# Bounds from the two-particle reduced Hamiltonian: 4 electrons in 4 orbitals of NaSi⁻ at 3.00 Å

NaSi⁻, with its nuclei 3.00 Å apart along z. We keep 4 electrons in 4 localized ROHF/cc-pVTZ orbitals of the triplet, and freeze the other 22. Filled in the mean field: 1 = σ(Na–Si). Half filled: 2 = px(Si), 3 = py(Si). Empty: 4 = pz(Na).

H = Σ h_pq E_pq + ½ Σ (pq|rs) (E_pq E_rs − δ_qr E_ps), where E_pq = a†_p↑ a_q↑ + a†_p↓ a_q↓. It is defined by these rounded integrals, in units of 10 millihartree, with h_pq = h_qp and (pq|rs) = (qp|rs) = (rs|pq). Any others are zero.
h11 = −64, h22 = −76, h33 = −76, h44 = −40, h14 = −8
(11|11) = 21, (11|22) = 20, (11|33) = 20, (11|44) = 17, (22|22) = 33, (22|33) = 29, (22|44) = 16, (33|33) = 33, (33|44) = 16, (44|44) = 16
(12|12) = 1, (13|13) = 1, (14|14) = 2, (23|23) = 2, (24|24) = 1, (34|34) = 1
(11|14) = 2, (22|14) = 3, (33|14) = 3, (44|14) = 1

Proved bounds are rounded outwards, and the gaps between them come from the printed numbers. Means, estimates and other approximate numbers below are rounded one at a time, so a list of them can miss its exact total in the last digit, and one that shows as zero may just be small. The bounds and gains that are used to compare choices come from unrounded coefficients, so a proof with rounded ones can differ from them. Choices that are combined are tuned again together, so their gains do not simply add.

The aim is to bound the lowest energy E of 4 electrons from below, with a proof that diagonalizes only a two-particle matrix.

## A trial state

H is small enough to diagonalize numerically, so we use the ground state and its energy to choose a short trial state, allowing up to nine configurations and 36 determinants in all. For an upper bound, mix these configurations, where |2↑↑0⟩ means a†_1↑ a†_1↓ a†_2↑ a†_3↑ acting on the vacuum, and so on:
φ1 = |2↑↑0⟩
φ2 = |0↑↑2⟩
The determinant |2↑↑0⟩ has the energy −2·64 − 76 − 76 + 21 + 2·20 + 2·20 + 29 − 1 − 1 − 2 = −154. By the Slater–Condon rules, the lower triangle of ⟨φi|H + 154|φj⟩ is
φ1: 0
φ2: 2, 27
Take ψ = 10 φ1 − φ2. Then ⟨ψ|H + 154|ψ⟩ = −13 and ⟨ψ|ψ⟩ = 101, so E ≤ −154 − 13/101 ≤ −154.12.

## Putting every pair in the lowest pair state

Each of N particles belongs to N − 1 pairs, so H is the sum over all pairs of M/(N − 1), where M = h(1) + h(2) + (N − 1) v(1, 2) is Coleman's reduced Hamiltonian for two particles, and v is the repulsion. If M's lowest eigenvalue is m, then M − m is a sum of projectors on pair states, each of which contributes the square of an operator that removes a pair. There are N(N − 1)/2 pairs, so E ≥ N m/2.

Write s12 for the singlet pair state of orbitals 1 and 2, t12 for their triplets, and so on. The diagonal of M is 2 h_pp + (N − 1)(pp|pp) for s_pp, and h_pp + h_qq + (N − 1)((pp|qq) ± (pq|pq)) for s_pq and t_pq. All eigenvalues below include the off-diagonal elements too, and were bounded in exact arithmetic.

With N = 4 electrons, the diagonal is
s11 −65, s12 −77, s13 −77, s14 −47, s22 −53, s23 −59, s24 −65, s33 −53, s34 −65, s44 −32
t12 −83, t13 −83, t14 −59, t23 −71, t24 −71, t34 −71
Its lowest singlet and triplet eigenvalues are at least −77.09 and −83.09, so E ≥ −2·83.09 = −166.18.

The same can be done with the 4 holes. The completely filled state has the energy 47. Holes repel each other as electrons do, and their one-particle matrix is minus the Fock matrix of that state, h′_pq = −h_pq − Σ_r (2 (pq|rr) − (pr|rq)):
h′11 = −67, h′22 = −83, h′33 = −83, h′44 = −70, h′14 = −7

With N = 4 holes, the diagonal is
s11 −71, s12 −87, s13 −87, s14 −80, s22 −67, s23 −73, s24 −102, s33 −67, s34 −102, s44 −92
t12 −93, t13 −93, t14 −92, t23 −85, t24 −108, t34 −108
Its lowest singlet and triplet eigenvalues are at least −102.27 and −108.27, so E ≥ 47 − 2·108.27 = −169.54.

Electrons do better, so go on with electrons. The bound is still about 12.1 below the upper bound.

## Limits on how the pairs can be distributed

From now on let s12 and t12 also stand for the mean numbers of electron pairs in those states, and n1 for the mean number of electrons in orbital 1. Counting pairs gives 3 n1 = 2 s11 + Σ_q (s1q + t1q), over q ≠ 1. The bound lets all 6 pairs sit in one state, which fermions can't do. None of these quantities can be negative:
- 3 − Σ s, summed over all singlet states, which is half the excess of the total spin squared over its least value.
- 1 − n_p + s_pp, 2 − n_p − n_q + 2 s_pq and 6 − 3 n_p − 3 n_q + 2 t_pq, from squaring the operators that add a pair of electrons (the Q condition).
- n_p − 2 s_pp, n_p + s_pq − t_pq and 3 n_p − 3 s_pq − t_pq, from squaring the operators that flip a spin in p, or move a particle from p to q without or with a spin matrix (the G condition).
Subtracting any positive multiples of them from H only lowers it, and changes only the diagonal of M and a constant. Subtracting x s_pq or x t_pq lowers that element by 3x, and subtracting x n_p lowers each element by x for each of its particles in p.

Optimizing all 45 quantities together shows that they could raise the bound to about −155.03 (computed, not proved), and we look for a short proof that comes close to that. We add a few quantities at a time, and stop when the rest would close little of the gap to the upper bound.

## Round 1

The bound so far would be reached by about these numbers of pairs, after sharing out any under 0.1 among the rest:
t12 = 3, t13 = 3
They imply n ≈ (2.00, 1.00, 1.00, 0.00), against (1.98, 1.00, 1.00, 0.02) in ψ. By itself a quantity can help only if it is negative for these numbers, and it can be used most heavily if it is nearly zero in ψ. Each table has a selection of the quantities not yet subtracted. Of those that are clearly negative, it has up to seven that are most negative compared with their effect on M, and any with Σ s. Of those that are clearly positive, it has the one that is smallest in ψ. The last column is what each quantity would add alone, with the best multiples (computed, not proved).

| quantity | for these numbers | in ψ | gain |
| --- | --- | --- | --- |
| 1 − n1 + s11 | −1.00 | 0.01 | 8.1 |
| n1 − 2 s11 | 2.00 | 0.00 | 0.0 |
| 2 − n1 − n2 + 2 s12 | −1.00 | 0.01 | 0.0 |
| n1 + s12 − t12 | −1.00 | 0.99 | 0.0 |
| n2 + s12 − t12 | −2.00 | 0.01 | 0.0 |
| 2 − n1 − n3 + 2 s13 | −1.00 | 0.01 | 0.0 |
| n1 + s13 − t13 | −1.00 | 0.99 | 0.0 |
| n3 + s13 − t13 | −2.00 | 0.01 | 0.0 |

Optimizing these together, and leaving out those that add little, leads us to subtract
7.5(1 − n1 + s11) + (n2 + s12 − t12) + (n3 + s13 − t13)

This leaves the constant 7.5 to pay, and the diagonal of M becomes
s11 −72.5, s12 −73.5, s13 −73.5, s14 −39.5, s22 −55, s23 −61, s24 −66, s33 −55, s34 −66, s44 −32
t12 −73.5, t13 −73.5, t14 −51.5, t23 −73, t24 −72, t34 −72
Its lowest singlet and triplet eigenvalues are at least −74.01 and −74, so E ≥ −2·74.01 − 7.5 = −155.52.

## Round 2

The bound so far would be reached by about these numbers of pairs, after sharing out any under 0.1 among the rest:
s11 = 1.08, s12 = 0.61, s13 = 0.61, t12 = 1.44, t13 = 1.44, t24 = 0.41, t34 = 0.41
They imply n ≈ (2.09, 0.82, 0.82, 0.27).

| quantity | for these numbers | in ψ | gain |
| --- | --- | --- | --- |
| n1 − 2 s11 | −0.07 | 0.00 | 0.0 |
| 1 − n2 + s22 | 0.18 | 0.00 | 0.0 |
| 3 n2 − 3 s12 − t12 | −0.81 | 0.03 | 0.0 |
| 3 n3 − 3 s13 − t13 | −0.81 | 0.03 | 0.0 |
| 2 − n1 − n4 + 2 s14 | −0.36 | 0.00 | 0.2 |
| 6 − 3 n1 − 3 n4 + 2 t14 | −1.08 | 0.00 | 0.2 |
| n4 + s24 − t24 | −0.14 | 0.01 | 0.0 |
| n4 + s34 − t34 | −0.14 | 0.01 | 0.0 |

Optimizing these together with the ones subtracted earlier, and leaving out those that add little, leads us to subtract, in all,
7.7(1 − n1 + s11) + (n2 + s12 − t12) + (n3 + s13 − t13) + 0.2(6 − 3 n1 − 3 n4 + 2 t14) + 0.9(n4 + s24 − t24) + 0.9(n4 + s34 − t34)

This leaves the constant 8.9 to pay, and the diagonal of M becomes
s11 −71.5, s12 −72.7, s13 −72.7, s14 −39.9, s22 −55, s23 −61, s24 −69.9, s33 −55, s34 −69.9, s44 −34.4
t12 −72.7, t13 −72.7, t14 −53.1, t23 −73, t24 −70.5, t34 −70.5
Its lowest singlet and triplet eigenvalues are at least −73.09 and −73.09, so E ≥ −2·73.09 − 8.9 = −155.08.

## Where the slack is

As we saw, all the quantities together give about −155.03. They only change the diagonal of M. The full D, Q and G conditions, whose squares also mix different orbitals, would give about −154.17 with the same limit on the spin (both computed, not proved).

The lower bound is at most 0.96 below the upper bound. Evaluating each nonnegative part in ψ shows where that slack lies.

| part | slack |
| --- | --- |
| 7.7(1 − n1 + s11) | 0.08 |
| (n2 + s12 − t12) | 0.01 |
| (n3 + s13 − t13) | 0.01 |
| 0.2(6 − 3 n1 − 3 n4 + 2 t14) | 0.00 |
| 0.9(n4 + s24 − t24) | 0.01 |
| 0.9(n4 + s34 − t34) | 0.01 |
| the pairs above the lowest eigenvalue of M | 0.84 |

## Result

So −155.08 ≤ E ≤ −154.12 is proved for this Hamiltonian. The window is 0.96 wide (about 9.6 millihartree). Diagonalizing in floating point gives E ≈ −154.15, which isn't part of the proof.

# The same method for 7 electrons in 6 orbitals of CoAl⁻ at 1.95 Å

CoAl⁻, with its nuclei 1.95 Å apart along z. We keep 7 electrons in 6 localized ROHF/def2-TZVP orbitals of the quartet, and freeze the other 34. Filled in the mean field: 1 = dyz(Co), 2 = σ(Co–Al). Half filled: 3 = σ′(Co–Al), 4 = px(Al), 5 = py(Al). Empty: 6 = σ*(Co–Al).

H = Σ h_pq E_pq + ½ Σ (pq|rs) (E_pq E_rs − δ_qr E_ps), where E_pq = a†_p↑ a_q↑ + a†_p↓ a_q↓. It is defined by these rounded integrals, in units of 5 millihartree, with h_pq = h_qp and (pq|rs) = (qp|rs) = (rs|pq). Any others are zero.
h11 = −496, h22 = −364, h33 = −283, h44 = −278, h55 = −278, h66 = −287, h15 = 13, h23 = −20, h26 = 43, h36 = 2
(11|11) = 172, (11|22) = 58, (11|33) = 55, (11|44) = 49, (11|55) = 50, (11|66) = 61, (22|22) = 64, (22|33) = 47, (22|44) = 52, (22|55) = 52, (22|66) = 54, (33|33) = 45, (33|44) = 42, (33|55) = 42, (33|66) = 46, (44|44) = 49, (44|55) = 44, (44|66) = 45, (55|55) = 49, (55|66) = 45, (66|66) = 52
(12|12) = 2, (13|13) = 1, (15|15) = 3, (16|16) = 1, (23|23) = 9, (24|24) = 10, (25|25) = 10, (26|26) = 8, (34|34) = 3, (35|35) = 3, (36|36) = 11, (45|45) = 2, (46|46) = 2, (56|56) = 2
(11|15) = −16, (11|23) = 14, (11|26) = −9, (11|36) = 9, (22|15) = 2, (22|23) = −3, (22|26) = −10, (22|36) = −7, (33|15) = −1, (33|26) = −1, (33|36) = −1, (44|15) = 1, (44|23) = −2, (44|26) = −6, (44|36) = −4, (55|15) = 2, (55|23) = −2, (55|26) = −6, (55|36) = −4, (66|15) = −1, (66|23) = −1, (66|26) = −6, (66|36) = −3
(12|13) = 1, (12|16) = −1, (12|25) = 3, (12|56) = −1, (13|56) = −1, (15|23) = −2, (15|26) = −1, (15|36) = −3, (16|25) = −2, (16|35) = −1, (23|26) = −3, (23|36) = 8, (24|46) = −1, (25|56) = −1

The aim is to bound the lowest energy E of 7 electrons from below, with a proof that diagonalizes only a two-particle matrix.

## A trial state

H is small enough to diagonalize numerically, so we use the ground state and its energy to choose a short trial state, allowing up to nine configurations and 36 determinants in all. For an upper bound, mix these configurations, where |22↑↑↑0⟩ means a†_1↑ a†_1↓ a†_2↑ a†_2↓ a†_3↑ a†_4↑ a†_5↑ acting on the vacuum, and so on:
φ1 = |22↑↑↑0⟩
φ2 = |2↑↑↑↑↓⟩ − 2|2↑↓↑↑↑⟩ + |2↓↑↑↑↑⟩
φ3 = |20↑↑↑2⟩
φ4 = |202↑↑↑⟩
The determinant |22↑↑↑0⟩ has the energy −2·496 − 2·364 − 283 − 278 − 278 + 172 + 64 + 4·58 + 2·55 + 2·49 + 2·50 + 2·47 + 2·52 + 2·52 + 42 + 42 + 44 − 2·2 − 1 − 3 − 9 − 10 − 10 − 3 − 3 − 2 = −1398. By the Slater–Condon rules, the lower triangle of ⟨φi|H + 1398|φj⟩ is
φ1: 0
φ2: −22, 444
φ3: 8, 22, 140
φ4: 3, −6, −8, 119
Take ψ = 50 φ1 + 3 φ2 − 3 φ3 − φ4. Then ⟨ψ|H + 1398|ψ⟩ = −4333 and ⟨ψ|ψ⟩ = 2564, so E ≤ −1398 − 4333/2564 ≤ −1399.68.

## Putting every pair in the lowest pair state

All eigenvalues below include the off-diagonal elements too, and were bounded in exact arithmetic.

With N = 7 electrons, the diagonal is
s11 40, s12 −500, s13 −443, s14 −480, s15 −456, s16 −411, s22 −344, s23 −311, s24 −270, s25 −270, s26 −279, s33 −296, s34 −291, s35 −291, s36 −228, s44 −262, s45 −280, s46 −283, s55 −262, s56 −283, s66 −262
t12 −524, t13 −455, t14 −480, t15 −492, t16 −423, t23 −419, t24 −390, t25 −390, t26 −375, t34 −327, t35 −327, t36 −360, t45 −304, t46 −307, t56 −307
Its lowest singlet and triplet eigenvalues are at least −566.89 and −567.23, so E ≥ −3.5·567.23 = −1985.305.

The same can be done with the 5 holes. The completely filled state has the energy −707. Holes repel each other as electrons do, and their one-particle matrix is minus the Fock matrix of that state, h′_pq = −h_pq − Σ_r (2 (pq|rr) − (pr|rq)):
h′11 = −215, h′22 = −187, h′33 = −199, h′44 = −218, h′55 = −217, h′66 = −243, h′15 = 2, h′23 = 6, h′26 = 22, h′36 = 11

With N = 5 holes, the diagonal is
s11 258, s12 −162, s13 −190, s14 −237, s15 −220, s16 −210, s22 −118, s23 −162, s24 −157, s25 −156, s26 −182, s33 −218, s34 −237, s35 −236, s36 −214, s44 −240, s45 −251, s46 −273, s55 −238, s56 −272, s66 −278
t12 −178, t13 −198, t14 −237, t15 −244, t16 −218, t23 −234, t24 −237, t25 −236, t26 −246, t34 −261, t35 −260, t36 −302, t45 −267, t46 −289, t56 −288
Its lowest singlet and triplet eigenvalues are at least −307.31 and −304.92, so E ≥ −707 − 2.5·307.31 = −1475.275.

Holes do better, so go on with holes. The bound is still about 75.6 below the upper bound.

## Limits on how the pairs can be distributed

From now on let s12 and t12 also stand for the mean numbers of hole pairs in those states, and n1 for the mean number of holes in orbital 1. Counting pairs gives 4 n1 = 2 s11 + Σ_q (s1q + t1q), over q ≠ 1. The bound lets all 10 pairs sit in one state, which fermions can't do. None of these quantities can be negative:
- 4 − Σ s, summed over all singlet states, which is half the excess of the total spin squared over its least value.
- 1 − n_p + s_pp, 2 − n_p − n_q + 2 s_pq and 6 − 3 n_p − 3 n_q + 2 t_pq, from squaring the operators that add a pair of holes (the D condition).
- n_p − 2 s_pp, n_p + s_pq − t_pq and 3 n_p − 3 s_pq − t_pq, from squaring the operators that flip a spin in p, or move a particle from p to q without or with a spin matrix (the G condition).
Subtracting x s_pq or x t_pq lowers that element by 4x, and subtracting x n_p lowers each element by x for each of its particles in p.

Optimizing all 103 quantities together shows that they could raise the bound to about −1432.46 (computed, not proved), and we look for a short proof that comes close to that.

## Round 1

The bound so far would be reached by about these numbers of pairs, after sharing out any under 0.1 among the rest:
s26 = 0.51, s33 = 2.78, s66 = 6.71
They imply n ≈ (0.00, 0.13, 1.39, 0.00, 0.00, 3.48), against (0.00, 0.03, 1.00, 1.00, 1.00, 1.97) in ψ. That puts more than two holes in orbital 6. The last column is what each quantity would add alone, with the best multiples (computed, not proved).

| quantity | for these numbers | in ψ | gain |
| --- | --- | --- | --- |
| 4 − Σ s | −6.00 | 1.50 | 3.6 |
| 1 − n4 + s44 | 1.00 | 0.00 | 0.0 |
| n6 − 2 s66 | −9.94 | 0.02 | 4.8 |
| 6 − 3 n1 − 3 n6 + 2 t16 | −4.45 | 0.09 | 16.1 |
| 6 − 3 n2 − 3 n6 + 2 t26 | −4.83 | 0.04 | 19.0 |
| 6 − 3 n3 − 3 n6 + 2 t36 | −8.62 | 0.02 | 2.7 |
| 6 − 3 n4 − 3 n6 + 2 t46 | −4.45 | 0.05 | 9.7 |
| 6 − 3 n5 − 3 n6 + 2 t56 | −4.45 | 0.05 | 9.5 |

Optimizing these together, and leaving out those that add little, leads us to subtract
9.6(6 − 3 n2 − 3 n6 + 2 t26) + 2.7(6 − 3 n4 − 3 n6 + 2 t46)

This leaves the constant 73.8 to pay, and the diagonal of M becomes
s11 258, s12 −133.2, s13 −190, s14 −228.9, s15 −220, s16 −173.1, s22 −60.4, s23 −133.2, s24 −120.1, s25 −127.2, s26 −116.3, s33 −218, s34 −228.9, s35 −236, s36 −177.1, s44 −223.8, s45 −242.9, s46 −228, s55 −238, s56 −235.1, s66 −204.2
t12 −149.2, t13 −198, t14 −228.9, t15 −244, t16 −181.1, t23 −205.2, t24 −200.1, t25 −207.2, t26 −257.1, t34 −252.9, t35 −260, t36 −265.1, t45 −258.9, t46 −265.6, t56 −251.1
Its lowest singlet and triplet eigenvalues are at least −269.07 and −269.05, so E ≥ −707 − 2.5·269.07 − 73.8 = −1453.475.

## Round 2

The bound so far would be reached by about these numbers of pairs, after sharing out any under 0.1 among the rest:
s26 = 0.34, s33 = 2.7, s66 = 1.07, t23 = 0.3, t26 = 0.4, t36 = 5.19
They imply n ≈ (0.00, 0.26, 2.72, 0.00, 0.00, 2.02).

| quantity | for these numbers | in ψ | gain |
| --- | --- | --- | --- |
| 4 − Σ s | −0.11 | 1.50 | 0.0 |
| n3 − 2 s33 | −2.68 | 1.00 | 0.3 |
| 1 − n4 + s44 | 1.00 | 0.00 | 0.0 |
| 6 − 3 n1 − 3 n3 + 2 t13 | −2.17 | 3.00 | 0.7 |
| 6 − 3 n2 − 3 n3 + 2 t23 | −2.35 | 2.94 | 1.1 |
| 6 − 3 n3 − 3 n4 + 2 t34 | −2.17 | 1.99 | 1.8 |
| 2 − n3 − n6 + 2 s36 | −2.74 | 0.04 | 17.8 |
| n3 + s36 − t36 | −2.47 | 0.04 | 0.8 |
| n6 + s36 − t36 | −3.17 | 1.01 | 1.3 |

Optimizing these together with the ones subtracted earlier, and leaving out those that add little, leads us to subtract, in all,
1.1(n3 − 2 s33) + 6.6(6 − 3 n2 − 3 n6 + 2 t26) + 6.7(2 − n3 − n6 + 2 s36) + 1.3(n3 + s36 − t36)

This leaves the constant 53 to pay, and the diagonal of M becomes
s11 258, s12 −142.2, s13 −185.7, s14 −237, s15 −220, s16 −183.5, s22 −78.4, s23 −137.9, s24 −137.2, s25 −136.2, s26 −135.7, s33 −200.6, s34 −232.7, s35 −231.7, s36 −242, s44 −240, s45 −251, s46 −246.5, s55 −238, s56 −245.5, s66 −225
t12 −158.2, t13 −193.7, t14 −237, t15 −244, t16 −191.5, t23 −209.9, t24 −217.2, t25 −216.2, t26 −252.5, t34 −256.7, t35 −255.7, t36 −266, t45 −267, t46 −262.5, t56 −261.5
Its lowest singlet and triplet eigenvalues are at least −269.85 and −269.89, so E ≥ −707 − 2.5·269.89 − 53 = −1434.725.

## Where the slack is

As we saw, all the quantities together give about −1432.46. They only change the diagonal of M. The full D, Q and G conditions, whose squares also mix different orbitals, would give about −1401.67 with the same limit on the spin (both computed, not proved).

The lower bound is at most 35.05 below the upper bound.

| part | slack |
| --- | --- |
| 1.1(n3 − 2 s33) | 1.10 |
| 6.6(6 − 3 n2 − 3 n6 + 2 t26) | 0.28 |
| 6.7(2 − n3 − n6 + 2 s36) | 0.24 |
| 1.3(n3 + s36 − t36) | 0.05 |
| the pairs above the lowest eigenvalue of M | 33.37 |
| rounding of the total and of the rows above | 0.01 |

## Result

So, rounding outwards, −1434.73 ≤ E ≤ −1399.68 is proved for this Hamiltonian. The window is 35.05 wide (about 175 millihartree). Diagonalizing in floating point gives E ≈ −1400.07, which isn't part of the proof.

# The same method for 7 electrons in 6 orbitals of CoAl⁻ at 5.75 Å

CoAl⁻, with its nuclei 5.75 Å apart along z. We keep 7 electrons in 6 localized ROHF/def2-TZVP orbitals of the quartet, and freeze the other 34. Filled in the mean field: 1 = dyz(Co), 2 = s(Al). Half filled: 3 = s(Co), 4 = px(Al), 5 = py(Al). Empty: 6 = pz(Al).

H = Σ h_pq E_pq + ½ Σ (pq|rs) (E_pq E_rs − δ_qr E_ps), where E_pq = a†_p↑ a_q↑ + a†_p↓ a_q↓. It is defined by these rounded integrals, in units of 5 millihartree, with h_pq = h_qp and (pq|rs) = (qp|rs) = (rs|pq). Any others are zero.
h11 = −381, h22 = −254, h33 = −234, h44 = −196, h55 = −196, h66 = −211, h26 = 8, h36 = −1
(11|11) = 178, (11|22) = 18, (11|33) = 68, (11|44) = 18, (11|55) = 18, (11|66) = 19, (22|22) = 66, (22|33) = 18, (22|44) = 55, (22|55) = 55, (22|66) = 61, (33|33) = 52, (33|44) = 18, (33|55) = 18, (33|66) = 19, (44|44) = 52, (44|55) = 46, (44|66) = 50, (55|55) = 52, (55|66) = 50, (66|66) = 62
(13|13) = 1, (24|24) = 11, (25|25) = 11, (26|26) = 13, (45|45) = 3, (46|46) = 3, (56|56) = 3
(11|23) = 1, (11|26) = −3, (11|36) = 2, (22|23) = −1, (22|36) = −1, (33|23) = 1, (33|26) = −3, (33|36) = 1, (44|23) = −1, (44|36) = −1, (55|23) = −1, (55|36) = −1, (66|23) = −1, (66|36) = −1

The aim is to bound the lowest energy E of 7 electrons from below, with a proof that diagonalizes only a two-particle matrix.

## A trial state

H is small enough to diagonalize numerically, so we use the ground state and its energy to choose a short trial state, allowing up to nine configurations and 36 determinants in all. For an upper bound, mix these configurations, where |22↑↑↑0⟩ means a†_1↑ a†_1↓ a†_2↑ a†_2↓ a†_3↑ a†_4↑ a†_5↑ acting on the vacuum, and so on:
φ1 = |22↑↑↑0⟩
φ2 = |20↑↑↑2⟩
The determinant |22↑↑↑0⟩ has the energy −2·381 − 2·254 − 234 − 196 − 196 + 178 + 66 + 4·18 + 2·68 + 2·18 + 2·18 + 2·18 + 2·55 + 2·55 + 18 + 18 + 46 − 1 − 11 − 11 − 3 = −1060. By the Slater–Condon rules, the lower triangle of ⟨φi|H + 1060|φj⟩ is
φ1: 0
φ2: 13, 84
Take ψ = 20 φ1 − 3 φ2. Then ⟨ψ|H + 1060|ψ⟩ = −804 and ⟨ψ|ψ⟩ = 409, so E ≤ −1060 − 804/409 ≤ −1061.96.

## Putting every pair in the lowest pair state

All eigenvalues below include the off-diagonal elements too, and were bounded in exact arithmetic.

With N = 7 electrons, the diagonal is
s11 306, s12 −527, s13 −201, s14 −469, s15 −469, s16 −478, s22 −112, s23 −380, s24 −54, s25 −54, s26 −21, s33 −156, s34 −322, s35 −322, s36 −331, s44 −80, s45 −98, s46 −89, s55 −80, s56 −89, s66 −50
t12 −527, t13 −213, t14 −469, t15 −469, t16 −478, t23 −380, t24 −186, t25 −186, t26 −177, t34 −322, t35 −322, t36 −331, t45 −134, t46 −125, t56 −125
Its lowest singlet and triplet eigenvalues are at least −529.16 and −529.17, so E ≥ −3.5·529.17 = −1852.095.

The same can be done with the 5 holes. The completely filled state has the energy −448. Holes repel each other as electrons do, and their one-particle matrix is minus the Fock matrix of that state, h′_pq = −h_pq − Σ_r (2 (pq|rr) − (pr|rq)):
h′11 = −78, h′22 = −191, h′33 = −99, h′44 = −213, h′55 = −213, h′66 = −230, h′23 = 4, h′26 = 4, h′36 = 3

With N = 5 holes, the diagonal is
s11 556, s12 −197, s13 99, s14 −219, s15 −219, s16 −232, s22 −118, s23 −218, s24 −140, s25 −140, s26 −125, s33 10, s34 −240, s35 −240, s36 −253, s44 −218, s45 −230, s46 −231, s55 −218, s56 −231, s66 −212
t12 −197, t13 91, t14 −219, t15 −219, t16 −232, t23 −218, t24 −228, t25 −228, t26 −229, t34 −240, t35 −240, t36 −253, t45 −254, t46 −255, t56 −255
Its lowest singlet and triplet eigenvalues are at least −255.39 and −255.65, so E ≥ −448 − 2.5·255.65 = −1087.125.

Holes do better, so go on with holes. The bound is still about 25.2 below the upper bound.

## Limits on how the pairs can be distributed

From now on let s12 and t12 also stand for the mean numbers of hole pairs in those states, and n1 for the mean number of holes in orbital 1. Counting pairs gives 4 n1 = 2 s11 + Σ_q (s1q + t1q), over q ≠ 1. None of these quantities can be negative:
- 4 − Σ s, summed over all singlet states, which is half the excess of the total spin squared over its least value.
- 1 − n_p + s_pp, 2 − n_p − n_q + 2 s_pq and 6 − 3 n_p − 3 n_q + 2 t_pq, from squaring the operators that add a pair of holes (the D condition).
- n_p − 2 s_pp, n_p + s_pq − t_pq and 3 n_p − 3 s_pq − t_pq, from squaring the operators that flip a spin in p, or move a particle from p to q without or with a spin matrix (the G condition).
Subtracting x s_pq or x t_pq lowers that element by 4x, and subtracting x n_p lowers each element by x for each of its particles in p.

Optimizing all 103 quantities together shows that they could raise the bound to about −1070.29 (computed, not proved), and we look for a short proof that comes close to that.

## Round 1

The bound so far would be reached by about these numbers of pairs, after sharing out any under 0.1 among the rest:
t24 = 0.1, t25 = 0.1, t46 = 4.9, t56 = 4.9
They imply n ≈ (0.00, 0.05, 0.00, 1.25, 1.25, 2.45), against (0.00, 0.04, 1.00, 1.00, 1.00, 1.96) in ψ. That puts more than two holes in orbital 6. The last column is what each quantity would add alone, with the best multiples (computed, not proved).

| quantity | for these numbers | in ψ | gain |
| --- | --- | --- | --- |
| n2 − 2 s22 | 0.05 | 0.00 | 0.0 |
| 1 − n6 + s66 | −1.45 | 0.02 | 2.4 |
| 2 − n4 − n6 + 2 s46 | −1.70 | 0.02 | 1.5 |
| n4 + s46 − t46 | −3.65 | 0.02 | 0.0 |
| n6 + s46 − t46 | −2.45 | 0.98 | 0.0 |
| 2 − n5 − n6 + 2 s56 | −1.70 | 0.02 | 1.5 |
| n5 + s56 − t56 | −3.65 | 0.02 | 0.0 |
| n6 + s56 − t56 | −2.45 | 0.98 | 0.0 |

Optimizing these together, and leaving out those that add little, leads us to subtract
2(1 − n6 + s66) + 3.5(2 − n4 − n6 + 2 s46) + 3.5(2 − n5 − n6 + 2 s56)

This leaves the constant 16 to pay, and the diagonal of M becomes
s11 556, s12 −197, s13 99, s14 −215.5, s15 −215.5, s16 −223, s22 −118, s23 −218, s24 −136.5, s25 −136.5, s26 −116, s33 10, s34 −236.5, s35 −236.5, s36 −244, s44 −211, s45 −223, s46 −246.5, s55 −211, s56 −246.5, s66 −202
t12 −197, t13 91, t14 −215.5, t15 −215.5, t16 −223, t23 −218, t24 −224.5, t25 −224.5, t26 −220, t34 −236.5, t35 −236.5, t36 −244, t45 −247, t46 −242.5, t56 −242.5
Its lowest singlet and triplet eigenvalues are at least −246.98 and −247, so E ≥ −448 − 2.5·247 − 16 = −1081.5.

## Round 2

The bound so far would be reached by about these numbers of pairs, after sharing out any under 0.1 among the rest:
s23 = 0.31, s36 = 3.57, s46 = 0.24, s56 = 0.24, t45 = 5.64
They imply n ≈ (0.00, 0.08, 0.97, 1.47, 1.47, 1.01).

| quantity | for these numbers | in ψ | gain |
| --- | --- | --- | --- |
| 4 − Σ s | −0.36 | 1.50 | 0.1 |
| n2 − 2 s22 | 0.08 | 0.00 | 0.0 |
| 1 − n4 + s44 | −0.47 | 0.00 | 1.2 |
| 3 n3 − 3 s36 − t36 | −7.80 | 0.07 | 1.7 |
| 3 n6 − 3 s36 − t36 | −7.67 | 2.93 | 1.0 |
| n4 + s45 − t45 | −4.17 | 0.00 | 4.9 |
| n5 + s45 − t45 | −4.17 | 0.00 | 4.9 |
| 6 − 3 n4 − 3 n6 + 2 t46 | −1.45 | 0.07 | 1.3 |
| 6 − 3 n5 − 3 n6 + 2 t56 | −1.45 | 0.07 | 1.3 |

Optimizing these together with the ones subtracted earlier, and leaving out those that add little, leads us to subtract, in all,
4.5(n2 − 2 s22) + 10(1 − n6 + s66) + 0.4(3 n3 − 3 s36 − t36) + 1.2(n4 + s45 − t45) + 1.3(n5 + s45 − t45) + 3.3(2 − n4 − n6 + 2 s46) + 3.2(2 − n5 − n6 + 2 s56)

This leaves the constant 23 to pay, and the diagonal of M becomes
s11 556, s12 −201.5, s13 97.8, s14 −216.9, s15 −217.1, s16 −215.5, s22 −91, s23 −223.7, s24 −142.4, s25 −142.6, s26 −113, s33 7.6, s34 −239.1, s35 −239.3, s36 −232.9, s44 −213.8, s45 −236, s46 −238.8, s55 −214.2, s56 −238.2, s66 −219
t12 −201.5, t13 89.8, t14 −216.9, t15 −217.1, t16 −215.5, t23 −223.7, t24 −230.4, t25 −230.6, t26 −217, t34 −239.1, t35 −239.3, t36 −236.1, t45 −240, t46 −236.4, t56 −236.6
Its lowest singlet and triplet eigenvalues are at least −240.04 and −240.03, so E ≥ −448 − 2.5·240.04 − 23 = −1071.1.

## Where the slack is

As we saw, all the quantities together give about −1070.29. They only change the diagonal of M. The full D, Q and G conditions, whose squares also mix different orbitals, would give about −1062.96 with the same limit on the spin (both computed, not proved).

The lower bound is at most 9.14 below the upper bound.

| part | slack |
| --- | --- |
| 4.5(n2 − 2 s22) | 0.00 |
| 10(1 − n6 + s66) | 0.22 |
| 0.4(3 n3 − 3 s36 − t36) | 0.03 |
| 1.2(n4 + s45 − t45) | 0.00 |
| 1.3(n5 + s45 − t45) | 0.00 |
| 3.3(2 − n4 − n6 + 2 s46) | 0.07 |
| 3.2(2 − n5 − n6 + 2 s56) | 0.07 |
| the pairs above the lowest eigenvalue of M | 8.74 |
| rounding of the total and of the rows above | 0.01 |

## Result

So −1071.10 ≤ E ≤ −1061.96 is proved for this Hamiltonian. The window is 9.14 wide (about 46 millihartree). Diagonalizing in floating point gives E ≈ −1062.01, which isn't part of the proof.